An electron in a fourfold-symmetric island with 14 facets

In nm, the crystal is cut out by z ≥ 0, z ≤ 4, x + y ≤ 6, x + y + z ≤ 7 and x + y + 3z ≤ 14, with their images under x → −x, y → −y and x ↔ y. Bound the lowest eigenvalue λ of the continuum −∇² with hard walls, and the confinement energy 38.1λ/m meV for an effective mass of m = 0.1 electron masses.

Bounds are rounded outwards (lower ones down, upper ones up). Gaps, percentages and energies in meV come from the printed bounds.

facet | copies | corners | area | distance from (0, 0, 5/2) | copies×area/distance
z = 0 | 1 | (0, −6, 0), (6, 0, 0), (0, 6, 0), (−6, 0, 0) | 72 | 5/2 | 144/5
z = 4 | 1 | (0, −2, 4), (2, 0, 4), (0, 2, 4), (−2, 0, 4) | 8 | 3/2 | 16/3
x + y = 6 | 4 | (6, 0, 0), (0, 6, 0), (0, 6, 1), (6, 0, 1) | 6√2 | 3√2 | 8
x + y + z = 7 | 4 | (6, 0, 1), (0, 6, 1), (0, 7/2, 7/2), (7/2, 0, 7/2) | 95√3/8 | 3√3/2 | 95/3
x + y + 3z = 14 | 4 | (2, 0, 4), (7/2, 0, 7/2), (0, 7/2, 7/2), (0, 2, 4) | 11√11/8 | 13√11/22 | 121/13

The volume is 60 + 4 + 48 + 285/4 + 143/12 = 1171/6, and a ball of that volume has a lower level (Faber–Krahn), so λ ≥ 0.7622. A trial state that is constant on scaled copies of the surface gives λ ≤ π²Σ(area/distance)/(3×volume) ≈ π²×83.108/(3×195.17), at most 1.401.

The section at height z has the area S = 72 for 0 ≤ z ≤ 1, 98 − 28z + 2z² for 1 ≤ z ≤ 7/2 and 392 − 168z + 18z² for 7/2 ≤ z ≤ 4. By Faber–Krahn in the plane it costs at least V = (2.4048255…)²π/S, so the lowest level of −f″ + Vf is a lower bound. With each slab's least V, integrate −f″ + Vf = 0.981f downwards from f(4) = 0:

down to z | largest S | V ≥ | −f′/f
3.75 | 15.13 | 1.20 | 4.02
3.5 | 24.50 | 0.741 | 1.97
3.25 | 28.13 | 0.645 | 1.26
3 | 32.00 | 0.567 | 0.877
2.75 | 36.13 | 0.502 | 0.619
2.5 | 40.50 | 0.448 | 0.419
2.25 | 45.13 | 0.402 | 0.246
2 | 50.00 | 0.363 | 0.084
1.75 | 55.13 | 0.329 | −0.079
1.5 | 60.50 | 0.300 | −0.257
1.25 | 66.13 | 0.274 | −0.467
1 | 72.00 | 0.252 | −0.740
0.75 | 72.00 | 0.252 | −1.14
0.5 | 72.00 | 0.252 | −1.86
0.25 | 72.00 | 0.252 | −3.88
0 | 72.00 | 0.252 | −280

With no node, λ ≥ 0.981. Among states even under x → −x and y → −y, Liu's Crouzeix–Raviart bound (9386 faces) puts the first two levels above 0.993 and 1.92. Given the second, Lehmann–Goerisch turns each Ritz upper bound into a lower one, here with polynomials on 76 tetrahedra:

degree | functions | lower | upper | gap/upper | time
2 | 80 | 1.067 | 1.126 | 5.2% | 20 ms
3 | 292 | 1.0981 | 1.1005 | 0.22% | 40 ms
4 | 720 | 1.09918 | 1.09982 | 0.058% | 0.1 s
6 | 2528 | 1.09951 | 1.09964 | 0.012% | 0.4 s

With 1.09951 ≤ λ ≤ 1.09964, the energy is 418.913 to 418.963 meV, of which Faber–Krahn proves 69% and the slices 89%. The lowest level that is odd under x → −x lies in [1.7540, 1.7558], by the same method, so it is 249.31 to 250.05 meV higher.